A ladder of bounds on the lowest ¹A₁, ³B₂ and ¹B₂ levels of He₂H³⁺ (equilateral triangle, R = 2.5 bohr)

Two electrons move in the continuum around fixed nuclei: He(1), He(2) and H form an equilateral triangle of side R, where R = 2.5. In atomic units Ĥ = h₁ + h₂ + 1/r₁₂, with h = −∇²/2 − 2/r_He(1) − 2/r_He(2) − 1/r_H. Energies omit the nuclear repulsion, 2·2/2.5 + 4/2.5 = 3.2. The point group is C2v, with He(1) at (0, 1.25, −0.43), He(2) at (0, −1.25, −0.43) and H at (0, 0, 1.73). In each of the sectors ¹A₁ (totally symmetric), ³B₂ (transforming like y) and ¹B₂, the levels are E₀ ≤ E₁ ≤ …, with each multiplet counted once. Enclose E₀.

Bounds are rounded outwards (lower ones and ρ down, upper ones up). Percentage gaps come from the printed numbers.

The simplest bound unites the centres. With the hydrogen-like g_A = −∇²/2 − 5/r_A, h = (2/5)g_He(1) + (2/5)g_He(2) + (1/5)g_H, so dropping the repulsion and filling each g's shells gives at least −25 for singlets (1s²) and −15.625 for triplets (1s 2s). The states of h below −0.65 are counted by the eigenvalues above 1 of its Birman–Schwinger kernel. Expanding that in 1950 Sturmians, with a bound on the rest, shows that eigenvalue number 28 is at most 0.967, so there are only 27: 11×a₁ + 7×b₂ + 6×b₁ + 3×a₂. Gaussian orbitals |i⟩ approximate those, and 2×b₁ + 3×a₁ + 3×b₂ + a₂ more allow for correlation. Bounds on their residuals prove h ≥ Σ eᵢ|i⟩⟨i| − 0.65(1 − P), where P projects on all 36. These are the main ones used below, with their radius about the centre of charge, their mean inverse distance from each kind of centre (which shows where they sit) and their e:

orbital | √⟨r²⟩ | ⟨1/r_He(1)⟩ | ⟨1/r_H⟩ | e
1a₁ | 1.44 | 1.15 | 0.43 | −3.3193
1b₂ | 1.55 | 1.26 | 0.40 | −3.1119
2a₁ | 1.87 | 0.52 | 1.08 | −2.0729
3a₁ | 2.0 | 0.66 | 0.36 | −1.5856
2b₂ | 2.5 | 0.48 | 0.49 | −1.3695

¹A₁ has 14·15/2 (a₁⊗a₁) + 10·11/2 (b₂⊗b₂) + 8·9/2 (b₁⊗b₁) + 4·5/2 (a₂⊗a₂) = 206 configurations. ³B₂ has 14·10 (a₁⊗b₂) + 8·4 (b₁⊗a₂) = 172 configurations. ¹B₂ has 14·10 (a₁⊗b₂) + 8·4 (b₁⊗a₂) = 172 configurations. Without repulsion a configuration has its bare energy, the sum of its e. A state with an electron outside P is only known to lie above −3.3193 − 0.65 = −3.9693, a ceiling on every bound from these orbitals. Bazley's projection restores part of the repulsion: by Cauchy–Schwarz, 1/r₁₂ is at least the operator that is (Q r₁₂ Q)⁻¹ on a set Q of configurations and 0 elsewhere, so that replacement lowers every level.

Alone in Q, a configuration is lifted by 1/⟨r₁₂⟩, which is less than its true ⟨1/r₁₂⟩, while the others stay at their bare energies. The lowest few are:

sector | configuration | bare | ⟨r₁₂⟩ | bare + 1/⟨r₁₂⟩ | ⟨1/r₁₂⟩
¹A₁ | (1a₁)² | −3.3193 − 3.3193 = −6.6386 | 1.765 | −6.07 | 0.823
¹A₁ | (1b₂)² | −3.1119 − 3.1119 = −6.2238 | 1.859 | −5.69 | 0.867
¹A₁ | 1a₁ 2a₁ | −3.3193 − 2.0729 = −5.3922 | 2.307 | −4.96 | 0.549
¹A₁ | 1a₁ 3a₁ | −3.3193 − 1.5856 = −4.9049 | 2.105 | −4.43 | 0.677
³B₂ | 1a₁ 1b₂ | −3.3193 − 3.1119 = −6.4312 | 2.537 | −6.04 | 0.427
³B₂ | 1b₂ 2a₁ | −3.1119 − 2.0729 = −5.1848 | 2.505 | −4.79 | 0.450
³B₂ | 1b₂ 3a₁ | −3.1119 − 1.5856 = −4.6975 | 2.350 | −4.27 | 0.524
³B₂ | 1a₁ 2b₂ | −3.3193 − 1.3695 = −4.6888 | 2.807 | −4.33 | 0.426
¹B₂ | 1a₁ 1b₂ | −3.3193 − 3.1119 = −6.4312 | 1.099 | −5.52 | 1.24
¹B₂ | 1b₂ 2a₁ | −3.1119 − 2.0729 = −5.1848 | 2.428 | −4.77 | 0.517
¹B₂ | 1b₂ 3a₁ | −3.1119 − 1.5856 = −4.6975 | 2.087 | −4.22 | 0.662
¹B₂ | 1a₁ 2b₂ | −3.3193 − 1.3695 = −4.6888 | 2.771 | −4.33 | 0.480

With Q made of all configurations of the lowest orbitals (21 s in all), each sector's first two levels are bounded as follows:

orbitals | size of Q in ¹A₁ | E₀ ≥ | E₁ ≥ | size of Q in ³B₂ | E₀ ≥ | E₁ ≥ | size of Q in ¹B₂ | E₀ ≥ | E₁ ≥
1 | 1 | −6.2238 | −6.0722 | 0 | −6.4312 | −5.1848 | 0 | −6.4312 | −5.1848
2 | 2 | −6.0981 | −5.4534 | 1 | −6.0371 | −5.1848 | 1 | −5.5216 | −5.1848
3 | 4 | −6.0976 | −5.4502 | 2 | −6.0367 | −4.7849 | 2 | −5.5150 | −4.7579
4 | 5 | −6.0969 | −5.4489 | 2 | −6.0367 | −4.7849 | 2 | −5.5150 | −4.7579
6 | 12 | −6.0862 | −5.4313 | 4 | −6.0255 | −4.7836 | 4 | −5.5026 | −4.7562
9 | 20 | −6.0855 | −5.4238 | 11 | −6.0248 | −4.7793 | 11 | −5.4925 | −4.7501
13 | 34 | −6.0846 | −5.4139 | 21 | −6.0235 | −4.7716 | 21 | −5.4818 | −4.7428
27 | 121 | −6.0822 | −5.4033 | 95 | −6.0209 | −4.7691 | 95 | −5.4712 | −4.7394
31 | 161 | −6.0764 | −5.3901 | 125 | −6.0166 | −4.7673 | 125 | −5.4588 | −4.7362
36 | 206 | −6.0728 | −5.3519 | 172 | −6.0145 | −4.7620 | 172 | −5.4141 | −4.7279

For a normalized ψ of K symmetrized correlated Gaussians, λ = ⟨Ĥ⟩ is an upper bound and r = (Ĥ − λ)ψ is the residual. If λ < ρ ≤ E₁, then (Ĥ − E₀)(Ĥ − ρ) ≥ 0, which gives Temple's E₀ ≥ λ − ‖r‖²/(ρ − λ). Even with half its kinetic energy, h is certified to stay above −6. So with T the electrons' kinetic energy and any s > 0, Ĥ + c ≥ (T + s)/2 for c = 12 + s/2. Dividing the product by Ĥ + c discounts the residual's short wavelengths, and gives the weighted bound E₀ ≥ λ − μ(ρ + c)/(ρ − λ) for a certified μ ≥ 2⟨r|(T + s)⁻¹|r⟩. Both norms are rounded up far enough to cover the rounding of λ.

¹A₁ has ρ = −5.352, s = 2 and c = 13:

K | λ | ‖r‖² | μ | Temple's bound | weighted bound | seconds
4 | −6.024 | 5.84 | 0.0662 | −14.72 | −6.778 | 0.1
8 | −6.052 | 2.60 | 0.0177 | −9.77 | −6.246 | 0.4
16 | −6.0599 | 1.67 | 0.00427 | −8.42 | −6.1061 | 0.7
32 | −6.06158 | 0.714 | 0.000620 | −7.07 | −6.06827 | 1.6
64 | −6.061789 | 0.316 | 6.67×10⁻⁵ | −6.507 | −6.062508 | 5.8
128 | −6.0618117 | 0.140 | 6.69×10⁻⁶ | −6.260 | −6.0618838 | 19
256 | −6.0618137 | 0.0710 | 1.09×10⁻⁶ | −6.162 | −6.0618255 | 63

In the last row ρ − λ = 0.7098137, so the weighted bound subtracts 1.09×10⁻⁶·7.648/0.7098137 ≤ 0.0000118.

³B₂ has ρ = −4.762, s = 2 and c = 13:

K | λ | ‖r‖² | μ | Temple's bound | weighted bound | seconds
2 | −5.919 | 8.63 | 0.194 | −13.38 | −7.301 | 0.05
4 | −5.985 | 5.74 | 0.0488 | −10.68 | −6.314 | 0.1
8 | −6.0034 | 2.63 | 0.00738 | −8.13 | −6.0524 | 0.3
16 | −6.0065 | 1.63 | 0.00207 | −7.32 | −6.0203 | 0.5
32 | −6.00733 | 0.713 | 0.000246 | −6.580 | −6.00896 | 1.2
64 | −6.007424 | 0.240 | 2.26×10⁻⁵ | −6.201 | −6.007574 | 3.9
128 | −6.0074324 | 0.0967 | 2.14×10⁻⁶ | −6.0851 | −6.0074466 | 13

In the last row ρ − λ = 1.2454324, so the weighted bound subtracts 2.14×10⁻⁶·8.238/1.2454324 ≤ 0.0000142.

¹B₂ has ρ = −4.728, s = 2 and c = 13:

K | λ | ‖r‖² | μ | Temple's bound | weighted bound | seconds
4 | −5.299 | 4.43 | 0.0692 | −13.06 | −6.302 | 0.1
8 | −5.322 | 2.25 | 0.0257 | −9.11 | −5.680 | 0.3
16 | −5.3360 | 1.70 | 0.00689 | −8.14 | −5.4298 | 0.7
32 | −5.3386 | 0.982 | 0.00127 | −6.95 | −5.3559 | 1.4
64 | −5.33908 | 0.286 | 0.000122 | −5.808 | −5.34074 | 3.9
128 | −5.339128 | 0.115 | 1.60×10⁻⁵ | −5.528 | −5.339345 | 13
256 | −5.3391333 | 0.0660 | 1.87×10⁻⁶ | −5.448 | −5.3391587 | 54

In the last row ρ − λ = 0.6111333, so the weighted bound subtracts 1.87×10⁻⁶·8.272/0.6111333 ≤ 0.0000254.

Here are the lower bounds together. In brackets is each one's gap to the best upper bound, relative to the ionization energy (the ion's ground energy, from a separate trial function, less this level's upper bound: −3.317 + 6.061 = 2.744 for ¹A₁, −3.317 + 6.007 = 2.690 for ³B₂, −3.317 + 5.339 = 2.022 for ¹B₂).

method | ¹A₁ | ³B₂ | ¹B₂
united centres | −25 (690%) | −15.625 (358%) | −25 (972%)
bare | −6.6386 (21%) | −6.4312 (16%) | −6.4312 (54%)
Bazley, one configuration | −6.2238 (5.9%) | −6.0371 (1.1%) | −5.5216 (9.0%)
Bazley, 36 orbitals | −6.0728 (0.40%) | −6.0145 (0.26%) | −5.4141 (3.7%)
Temple | −6.162 (3.7%) | −6.0851 (2.9%) | −5.448 (5.4%)
weighted | −6.0618255 (0.00043%) | −6.0074466 (0.00053%) | −5.3391587 (0.0013%)
E₀ ∈ | [−6.0618255, −6.0618137] | [−6.0074466, −6.0074324] | [−5.3391587, −5.3391333]

³B₂ − ¹A₁ is in [0.0543671, 0.0543931], and the first row whose bound on ³B₂ proves that order is "Bazley, one configuration". ¹B₂ − ¹A₁ is in [0.7226550, 0.7226922], and the first row whose bound on ¹B₂ proves that order is "Bazley, one configuration". Adding 3.2 for the centres puts ¹A₁ above −2.862, at least 1.138 above separated ground-state He⁺ + He⁺ + H⁺ (−2 − 2 = −4). Adding 3.2 for the centres puts ³B₂ above −2.808, at least 1.192 above separated ground-state He⁺ + He⁺ + H⁺. The lowest triplet is ³B₂, as the same methods give ³A₁ ≥ −4.9610, ³B₁ ≥ −4.5569 and ³A₂ ≥ −4.3622. The last trial functions have these means, which are not bounds (Σ runs over the electrons, and equivalent centres are averaged):

state | kinetic energy | r₁₂ | 1/r₁₂ | Σ1/r_He(1) | Σ1/r_H
¹A₁ | 3.693 | 2.47 | 0.461 | 2.343 | 0.842
³B₂ | 4.041 | 2.61 | 0.412 | 2.409 | 0.825
¹B₂ | 3.058 | 1.43 | 0.935 | 2.111 | 0.887